Quantum bond vibrations in the dication of cycloheptatrienyl, C₇H₇²⁺

In a Su–Schrieffer–Heeger model without Coulomb terms, 5 π electrons in all, each of spin ½, move on 7 carbon atoms, bonded along 1–2–3–4–5–6–7–1. The one-electron matrix h has −t on each of the 7 bonds, and each t is the coordinate of its own untruncated oscillator, with the potential (t − 1)²/κ and the quantum ω. In units of an unstrained bond's hopping, κ = 0.8 and ω = 0.1. Enclose the ground energy E, counted from the free oscillators' zero-point energy.

Bounds are rounded outwards (lower ones down, upper ones up), and both terms of a bond's energy are rounded so as to lower it. The tables' gaps come from the printed numbers.

At t = 1, det(x + h) = (x − 2)(x³ + x² − 2x − 1)². The occupied Hückel levels are −2.000, −1.247, −1.247, the last singly, which give −7.741. A Lewis structure that doubles 1–7, 3–4, at t = 1.8, gives E ≤ −2·2.8 = −5.6.

At any geometry the electrons' energy is at least −tr|X| − 2μ, with X = h − μ, and tr|X| ≤ tr(A + XA⁻¹X)/2 for every matrix A > 0. That is quadratic in the t's, so H lies above a set of softened harmonic oscillators. For μ = 0 and a diagonal A, each atom adds −A/2. A bond gains −ct², with c the mean of 1/A on its two atoms, and its ground energy is −c/(1 − κc) + (ω/2)(√(1 − κc) − 1).
A = 2.2, as in McClelland's bound, gives E ≥ −7·1.1 − 7(0.7143 + 0.0102) = −12.7715.

From above, relaxing the bonds to t = 1 + κp, with p the bond order, moves the levels to −2.89, −1.93, −1.67, at an elastic cost of 1.782. From the unrounded levels, that determinant gives E ≤ −9.517, and mixing in states with one phonon and one electron–hole pair gives E ≤ −9.558 (50 ms). The tables give upper minus lower bound relative to the upper bound's gain over Hückel, here 1.817. The choice A = |X|, with μ at the Fermi level, makes the inequality exact at one geometry, but here μ lies on the half-filled level, so |X| is singular. The first row is worked above, and the last bound is a separate certificate with a full matrix A.
A | E ≥ | gap
a number | −12.7715 | 177%
optimized (10 ms) | −9.955 | 22%

The optimized A leaves frequencies of 0.27, 0.27, 0.38, 0.38, 0.48, 0.48, 0.52 times ω. Against the determinant it loses 0.438, 52% of that in the potential's minimum and 48% in zero-point energy, while the phonon admixture gains 0.041. Uncertified:
bonds | relaxed t | mean t in the lower bound
1–2, 4–5 | 1.56 | 1.44
1–7, 5–6 | 1.47 | 1.44
2–3, 3–4 | 1.36 | 1.44
6–7 | 1.31 | 1.44

one change | range of relaxed t | E ≥, optimized A | E ≤ | gap
ω = 0.03 | as above | −9.792 | −9.531 | 15%
ω = 0.3 | as above | −10.303 | −9.615 | 37%
ω = 0.5 | as above | −10.576 | −9.659 | 48%
ω = 1 | as above | −11.139 | −9.740 | 70%
κ = 0.1 | 1.04 to 1.07 | −8.093 | −7.972 | 52%
κ = 0.2 | 1.08 to 1.14 | −8.374 | −8.200 | 38%
κ = 0.3 | 1.12 to 1.21 | −8.645 | −8.428 | 32%
κ = 1.2 | 1.46 to 1.84 | −10.998 | −10.458 | 20%
κ = 1.5 | 1.57 to 2.06 | −11.790 | −11.133 | 19%